Magnetization steps of spins 1/2 on a supertetrahedron

All 10 sites have spin s = 1/2. H = Σ J Sᵢ·Sⱼ over 24 bonds:
J = 1 on 1–5, 1–6, 1–7, 2–5, 2–8, 2–9, 3–6, 3–8, 3–10, 4–7, 4–9, 4–10, 5–6, 5–7, 5–8, 5–9, 6–7, 6–8, 6–10, 7–9, 7–10, 8–9, 8–10, 9–10
Bound the lowest energy E(S) of each total spin. With M the total Sᶻ, which M are provably the ground state's in H − hM?

Bounds on E(S) are rounded outwards (lower ones down, upper ones up). Gaps, steps and percentages come from the printed numbers.

The polarized state has E(5) = 24×0.25 = 6. A magnon Σ uᵢS⁻ᵢ lowers this by ε if εuᵢ = Σⱼ J sⱼ(uᵢ − uⱼ). Here Σⱼ J sⱼ is 1.5 on {1,2,3,4} and 3 on {5…10}, which leads to ε(ε − 5/2)(ε − 4)²(ε² − (9/2)ε + 4)³ = 0. The largest ε is 4 (2-fold). Magnons are bosons whose hard cores and SᶻSᶻ repulsion (J > 0) only raise the energy, so E(5 − k) ≥ 6 − 4k, and ε is the saturation field. A mode with this ε has u = 1 on {5,10} and −1 on {6,9}, and 0 elsewhere.

For S = 3, split H − 2M into solvable pieces, whose minima add up to a lower bound. S(A) sums the spins on the sites A. M′ is a piece's own M:
  0.5 S(1,5,6,7)² − M′ is least at spin 0: 0.5×0 − 1×0 = 0; likewise S(2,5,8,9)², S(3,6,8,10)² and S(4,7,9,10)²
The pieces' fields total 1 on 1, 2, 3, 4; 2×1 = 2 on 5…10. The field missing on single spins costs at most 4×1×(1/2) = 2. Subtract the squares' s(s+1) terms, 6. The sum is −2 − 6 = −8, so at M = S, E(S) ≥ −8 + 2S.

A moment bound minimizes ⟨H⟩ requiring only ⟨O†O⟩ ≥ 0 for spin polynomials O of a given degree (at degree 3, scalars and vectors on connected sites), and that S² acts as S(S+1) in the moments used. From degree 2 it also uses two facts about a sector's lowest state: ⟨[H, Sᵢ·Sⱼ×Sₖ]⟩ = 0, and ⟨[O, [H, O]]⟩ ≥ 0 for O = Σ c Sᵢ·Sⱼ. At S = 3 the sizes are 5 (<0.1 s), 42 (<0.1 s) and 175 (0.3 s) moments. Certified bounds on E(S), with the pieces retuned for each S:
S | multiplets | magnons ≥ | pieces ≥ | degree 1 ≥ | degree 2 ≥ | degree 3 ≥ | trial ≤
4 | 9 | 2.000 | 2.000 | −2.246 | 1.940 | 1.999 | 2.000
3 | 35 | −2.000 | −2.000 | −4.501 | −1.168 | −1.138 | −1.137
2 | 75 | −6.000 | −4.000 | −5.743 | −3.284 | −3.213 | −3.208
1 | 90 | −10.000 | −6.000 | −6.001 | −4.381 | −4.271 | −4.250
0 | 42 | −14.000 | −6.000 | −6.001 | −4.521 | −4.346 | −4.302

Relative to the spectrum's width, about 6 + 4.302 = 10.302, the worst gaps to the trial energies are 94% for magnons (at S = 0), 17% for pieces (at S = 1), 41% for degree 1 (at S = 4), 2.1% for degree 2 (at S = 0) and 0.43% for degree 3 (at S = 0).

M = S is lowest wherever its trial energy − hS is below the lower bound − hS′ of every other spin S′. That proves these steps below saturation:
  M = 0 between h = 0 and −4.271 + 4.302 = 0.031
  M = 1 between h = −4.25 + 4.346 = 0.096 and −3.213 + 4.25 = 1.037
  M = 2 between h = −3.208 + 4.271 = 1.063 and −1.138 + 3.208 = 2.07
  M = 3 between h = −1.137 + 3.213 = 2.076 and 2 + 1.137 = 3.137
  M = 4 between h = 2 + 1.138 = 3.138 and 6 − 2 = 4
The widest of these, at 3/5 of the full M, spans 27% of the saturation field.